Contact wells on a line

A particle on the line has H = −d²/dx² − Σgᵢδ(x − xᵢ) (ħ²/2m = 1), with g = (−2, −2, 1/2, 3, 3/2) at the points 0, 1, 3, 4, 6. Enclose the lowest energy E₀.

Bounds are rounded outwards (lower ones down, upper ones up). Gaps and percentages come from the rounded numbers as printed.

At fixed values v on the wells, the least ∫(ψ′² + κ²ψ²) is κv·Mv. A stretch of length L adds coth κL to M's diagonal at both ends and −1/sinh κL between them, and a half-line adds 1. So E₀ ≥ −κ² exactly when κM − diag g ≥ 0, and as no off-diagonal entry is positive it is enough that κ(Mv)ᵢ ≥ gᵢvᵢ for one positive v. Rational e^κ makes M rational.

κ = ln 7 gives (coth, 1/sinh) = (25/24, 7/24) for L = 1 and (1201/1200, 49/1200) for L = 2. With v = (1, 1, 1, 1, 1),
  (7/4) ln 7 ≥ −2, as (Mv)₁ = 49/24 − 7/24 = 7/4
  (171/100) ln 7 ≥ −2, as (Mv)₂ = −7/24 + 817/400 − 49/1200 = 171/100
  (171/100) ln 7 ≥ 1/2, as (Mv)₃ = −49/1200 + 817/400 − 7/24 = 171/100
  (171/100) ln 7 ≥ 3, as (Mv)₄ = −7/24 + 817/400 − 49/1200 = 171/100
  (49/25) ln 7 ≥ 3/2, as (Mv)₅ = −49/1200 + 2401/1200 = 49/25
so E₀ ≥ −ln²7 > −3.79.

κ = ln 5 gives (coth, 1/sinh) = (13/12, 5/12) for L = 1 and (313/312, 25/312) for L = 2. With v = (1, 1, 1, 3, 1),
  (5/3) ln 5 ≥ −2, as (Mv)₁ = 25/12 − 5/12 = 5/3
  (62/39) ln 5 ≥ −2, as (Mv)₂ = −5/12 + 217/104 − 25/312 = 62/39
  (59/78) ln 5 ≥ 1/2, as (Mv)₃ = −25/312 + 217/104 − 5/4 = 59/78
  (899/156) ln 5 ≥ 9, as (Mv)₄ = −5/12 + 651/104 − 25/312 = 899/156
  (275/156) ln 5 ≥ 3/2, as (Mv)₅ = −25/104 + 625/312 = 275/156
so E₀ ≥ −ln²5 > −2.60.

κ = ln(9/2) gives (coth, 1/sinh) = (85/77, 36/77) for L = 1 and (6577/6545, 648/6545) for L = 2. Then v = (0, 0, 1, 3, 0) has Mv = (0, −648/6545, 4622/6545, 498/85, −1944/6545), and κv·Mv = (4622/6545 + 1494/85) ln(9/2) < 1/2 + 27 = Σgv². So E₀ ≤ −ln²(9/2) < −2.26.

So −2.60 ≤ E₀ ≤ −2.26, a gap of 15% of |E₀|. Numerically (uncertified) E₀ ≈ −2.303. On the same scale the lower bounds −3.79 and −2.60 miss it by 65% and 13%, and the upper by 1.9%.